A screened interlayer exciton

For layers 3 apart with screening length r₀ = 3, the attraction is modelled as v = ∫₀^∞ e^(−t) dt/√(r² + 9 + 9t²). In excitonic units the relative motion in the continuum plane has H = −½∇² + V, with V = −v. Enclose E, the third level with angular momentum m = 0.

Bounds are rounded outwards (lower ones down, upper ones up), and coefficients so as to lower each tangent and raise the parabola. Gaps and percentages come from the printed numbers.

Near 0, v ≈ 0.2515, and far out v ≈ 1/r − 13.5/r³. Since V ≥ −1/r, the Coulomb level with two nodes, n = 5/2, gives E ≥ −1²/(2·2.5²) = −2/25. V is convex in 1/r, so it lies above its tangent at r = 8.6, −0.0207 − 0.702/r. Hence E ≥ −0.0207 − 0.702²/(2·2.5²) ≥ −0.0602. V is concave in r², so it lies below the parabola −0.05596 + 0.00002695r² that touches at r = 26. Its frequency is ω = √0.0000539, so E ≤ −0.05596 + 5ω ≤ −0.01925.

Some values, each from the unrounded v:
r | r·v | V | tangent | parabola
0.6 | 0.149 | −0.248 | −1.19 | −0.0560
2 | 0.440 | −0.220 | −0.372 | −0.0559
5 | 0.752 | −0.150 | −0.161 | −0.0553
10 | 0.904 | −0.0904 | −0.0909 | −0.0533
20 | 0.970 | −0.0485 | −0.0558 | −0.0452
30 | 0.986 | −0.0329 | −0.0441 | −0.0317
50 | 0.995 | −0.0199 | −0.0347 | 0.0114
100 | 0.999 | −0.00999 | −0.0277 | 0.214

Temple's E ≥ ⟨H⟩ − variance/(ρ − ⟨H⟩) needs a floor ρ under all but three levels of m = 0. The tangent at r = 14, with n = 7/2, gives −0.00669 − 0.8509²/(2·3.5²) ≥ −0.03625. Counting nodes in a staircase below V gives ρ = −0.0236.

Lehmann's and Ritz's bounds from (1 + αr)exp(−αr), with a geometric sequence of α chosen afresh in each row. The moments (uncertified) are Ritz's, and the variance is that of the mixture with the highest Temple bound. Gaps are relative to the binding at the best upper bound.
functions | first α | ratio | ⟨r⟩ | ⟨v⟩ | variance | lower | upper | gap/binding | seconds, given the α
3 | 0.17 | 1.2 | 24.8 | 0.0476 | 5.3e-5 | −0.0399 | −0.0351 | 0.13 | 0.1
4 | 0.2 | 1.3 | 20.6 | 0.0584 | 2.7e-6 | −0.03720 | −0.03702 | 0.0048 | 0.04
5 | 0.2 | 1.2 | 19.5 | 0.0614 | 2.1e-7 | −0.037147 | −0.037133 | 3.8e-4 | 0.05
7 | 0.2 | 1.2 | 19.5 | 0.0613 | 5.7e-7 | −0.0371423 | −0.0371346 | 2.1e-4 | 0.05
10 | 0.2 | 1.2 | 19.5 | 0.0613 | 2.7e-9 | −0.037135107 | −0.037135067 | 1.1e-6 | 0.08
14 | 0.2 | 1.2 | 19.5 | 0.0613 | 1.0e-10 | −0.0371350739 | −0.0371350716 | 6.2e-8 | 0.2

So −0.0371350739 ≤ E ≤ −0.0371350716. Half of the variance comes from r < 4.3 with three functions, and from r < 43 with 14. Relative to the binding energy, the earlier lower bounds fall short of the best upper one by 115% (Coulomb) and 62% (tangent).

Some low levels:
m, level | tangent | parabola | lower | upper
0, 1 | −0.1893 | −0.1411 | −0.154788 | −0.154787
1, 1 | −0.1056 | −0.0791 | −0.093037 | −0.093036
0, 2 | −0.1056 | −0.046 | −0.067972 | −0.067971
2, 1 | −0.0602 | −0.046 | −0.056166 | −0.056165
1, 2 | −0.0602 | −0.0287 | −0.046992 | −0.046991
0, 3 | −0.0602 | −0.01925 | −0.037136 | −0.037135
So 2p lies at least 0.025 below 2s, with which 1/r makes it degenerate. The first two s levels' upper bounds give binding energies in the ratio 2.3, against 9 for 1/r.